Electrons at fillings 1/6, 2/7 and 4/9 of graphene's N = 2 Landau level, with softened Coulomb repulsion

Spin-polarized electrons on the infinite plane are confined to graphene's N = 2 Landau level, with ν particles per flux quantum. Lengths are in magnetic lengths ℓ, and energies in e²/ℓ. The Coulomb law is softened over a length 1. The pair potential is v(r) = 1/√(r² + 1), with transform v̂(k) = 2π exp(−k)/k. The level's form factor is F = 1 − (3/4)x + (1/16)x², with x = k². We bound ε, the least interaction energy per particle less the uniform mean field, in this projected model.

Bounds are rounded outwards: lower ones and their terms down, and upper ones (the trial states' energies) up. Gaps and percentages come from the printed numbers.

The guiding centres Rⱼ have a structure factor s = ⟨|Σⱼ exp(ik·Rⱼ)|²⟩/N ≥ 0, averaged over angles and without the mean density's peak. Write x = k² and [f] = ∫s f exp(−x/2) dx. A particle has on average aₘ = 2ν − 2(−1)ᵐ + [Lₘ] ≥ 0 partners of relative angular momentum m, with Laguerre's Lₘ(x). The statistics make aₘ = 0 for even m. With U = (1 − (3/4)x + (1/16)x²)² v̂/(4π), ε = ε₀ + [U]/2, where ε₀ = −½∫U exp(−x/2) dx = −0.21732, rounded down. Since s ≥ 0, any W ≤ U has [W] ≤ [U]. A certificate is a W whose moment the constraints bound from below. Interval arithmetic proves each inequality for all x > 0.

Those are the pair constraints. For three-fermion operators O, ⟨O†O + OO†⟩ ≥ 0 gives matrix conditions on the same unknowns. T2 is for a pair with odd m and a hole with angular momentum j about it, up to some m + j. Its diagonal is aₘ/4 + [ψ] ≥ 1, where ψ = 2(i!/(i + l)!) xˡ Lᵢ⁽ˡ⁾(x)² exp(−x/2), i = min(m, j) and l = |m − j|. T1 is for three particles, up to some total angular momentum, and starts with 3a₁ + a₃ ≥ 16 − 16/(3ν).

ν = 1/6.
W = 0.05251L₀ + 0.03116L₁ + 0.02655L₂ + 0.02009L₃ + 0.01238L₄ + 0.00641L₅ + 0.00261L₆ + 0.00081L₇ = 0.15252 − 0.24743x + 0.28136x²/2 − 0.21426x³/6 + 0.11193x⁴/24 − 0.03908x⁵/120 + 0.00828x⁶/720 − 0.00081x⁷/5040 ≤ U

x | 0.5 | 1.3 | 2 | 4.5 | 7 | 10.2 | 15
U | 0.1431 | 0.0024 | 0.0054 | 0.0348 | 0.0189 | 0.0001 | 0.0390
W | 0.0598 | 0.0023 | −0.0004 | 0.0348 | 0.0101 | −0.0002 | −0.0953

So [W] = 0.07116 − 0.30504ν + 0.03116a₁ + 0.02009a₃ + 0.00641a₅ + 0.00081a₇, and ε ≥ −0.21732 + 0.01016 = −0.20716.

ν = 2/7.
W = 0.00768L₀ + 0.00446L₂ + 0.00488L₃ + 0.00266L₄ + 0.00083L₅ = 0.02051 − 0.03835x + 0.04336x²/2 − 0.02382x³/6 + 0.00681x⁴/24 − 0.00083x⁵/120 ≤ U

x | 0.5 | 1 | 1.6 | 4 | 6.3 | 10 | 14.7
U | 0.1431 | 0.0180 | 0.0002 | 0.0338 | 0.0251 | 0.0004 | 0.0342
W | 0.0063 | 0.0001 | 0.0002 | 0.0255 | 0.0250 | −0.0192 | 0.0328

So [W] = 0.01818 − 0.04102ν + 0.00488a₃ + 0.00083a₅, and ε ≥ −0.21732 + 0.00323 = −0.21409.

ν = 4/9. Use T2 for m = 1 and j = 1, with ψ = 2(1 − x)² exp(−x/2). The optimum with pair constraints alone violates it, with a₁/4 + [ψ] = 0.879.
W = −0.00115L₀ + 0.0037125L₁ + 0.00124L₂ + 0.00056L₃ + 0.00025L₄ − 0.00008L₆ + 0.01485ψ = 0.0045325 − 0.0083925x + 0.00322x²/2 + 0.00004x³/6 − 0.00095x⁴/24 + 0.00048x⁵/120 − 0.00008x⁶/720 + 0.01485ψ ≤ U

x | 0.5 | 1 | 1.7 | 4 | 7.8 | 10 | 14.9
U | 0.1431 | 0.0180 | 0.0009 | 0.0338 | 0.0120 | 0.0004 | 0.0374
W | 0.0065 | −0.0023 | 0.0009 | 0.0268 | 0.0119 | −0.0025 | 0.0331

So [W] = 0.006825 − 0.009065ν + 0.00056a₃ + 0.01485(a₁/4 + [ψ] − 1), and ε ≥ −0.21732 + 0.00139 = −0.21593.

Upper bounds come from Hartree–Fock states. Uniform occupation gives νε₀, and each density wave adds its direct energy less its exchange.

State | ν = 1/6 | ν = 2/7 | ν = 4/9
uniform occupation | −0.0362 | −0.0620 | −0.0965
stripes | −0.1688 (period 6.3) | −0.1858 (period 5.7) | −0.1965 (period 5.6)
triangular Wigner crystal | −0.1947 | −0.1959 | −0.1956
triangular crystal of 2-particle bubbles | −0.1624 | −0.1953 | −0.2006
triangular crystal of 3-particle bubbles | −0.1109 | −0.1751 | −0.1990
triangular crystal of 4-particle bubbles | – | −0.1465 | −0.1914

Optimized lower bounds follow, first from the pair constraints up to a given m, and last with one group of them left out.

Constraints | ν = 1/6 | ν = 2/7 | ν = 4/9 | Time
s ≥ 0 alone | −0.2174 | −0.2174 | −0.2174 | –
m ≤ 1 | −0.2174 | −0.2174 | −0.2174 | 0.04 s
m ≤ 3 | −0.2156 | −0.2165 | −0.2172 | 0.07 s
m ≤ 5 | −0.2100 | −0.2141 | −0.2168 | 0.1 s
m ≤ 7 | −0.2072 | −0.2140 | −0.2165 | 0.1 s
m ≤ 11 | −0.2066 | −0.2139 | −0.2165 | 0.1 s
m ≤ 15 | −0.2065 | −0.2139 | −0.2164 | 0.2 s
m ≤ 19 | −0.2064 | −0.2139 | −0.2164 | 0.2 s
pairs and T1 to 15 | −0.2064 | −0.2139 | −0.2146 | 0.2 s
pairs and T2 to 4 | −0.2064 | −0.2139 | −0.2159 | 0.2 s
pairs and T2 to 10 | −0.2063 | −0.2128 | −0.2141 | 0.3 s
pairs and T1 to 15 and T2 to 16 | −0.2060 | −0.2111 | −0.2128 | 1.4 s
m ≤ 19 without the statistics' zeros | −0.2065 | −0.2139 | −0.2167 | –
m ≤ 19 without aₘ ≥ 0 | −0.2173 | −0.2173 | −0.2173 | –

With gaps relative to the best trial state's gain over uniform occupation:
At ν = 1/6, −0.2060 ≤ ε ≤ −0.1947 (7.1%); T1 and T2 close 3.4% of the gap that pairs leave.
At ν = 2/7, −0.2111 ≤ ε ≤ −0.1959 (11%); T1 and T2 close 16% of the gap that pairs leave.
At ν = 4/9, −0.2128 ≤ ε ≤ −0.2006 (12%); T1 and T2 close 23% of the gap that pairs leave.

The first amplitudes at the relaxations' optima are uncertified, and 0 means under 0.0005.

m | 1 | 3 | 5 | 7
pseudopotential Vₘ | 0.339 | 0.277 | 0.226 | 0.192
ν = 1/6: aₘ with pair constraints | 0 | 0 | 0 | 0
with T1 and T2 | 0 | 0 | 0 | 0
in the best trial state | 0.002 | 0.05 | 0.29 | 0.81
ν = 2/7: aₘ with pair constraints | 0.43 | 0 | 0 | 5.31
with T1 and T2 | 0.59 | 0 | 1.05 | 1.31
in the best trial state | 0.13 | 0.89 | 1.81 | 1.74
ν = 4/9: aₘ with pair constraints | 1.57 | 0 | 1.63 | 4.83
with T1 and T2 | 1.46 | 0.53 | 2.12 | 1.74
in the best trial state | 1.26 | 1.22 | 1.97 | 2.29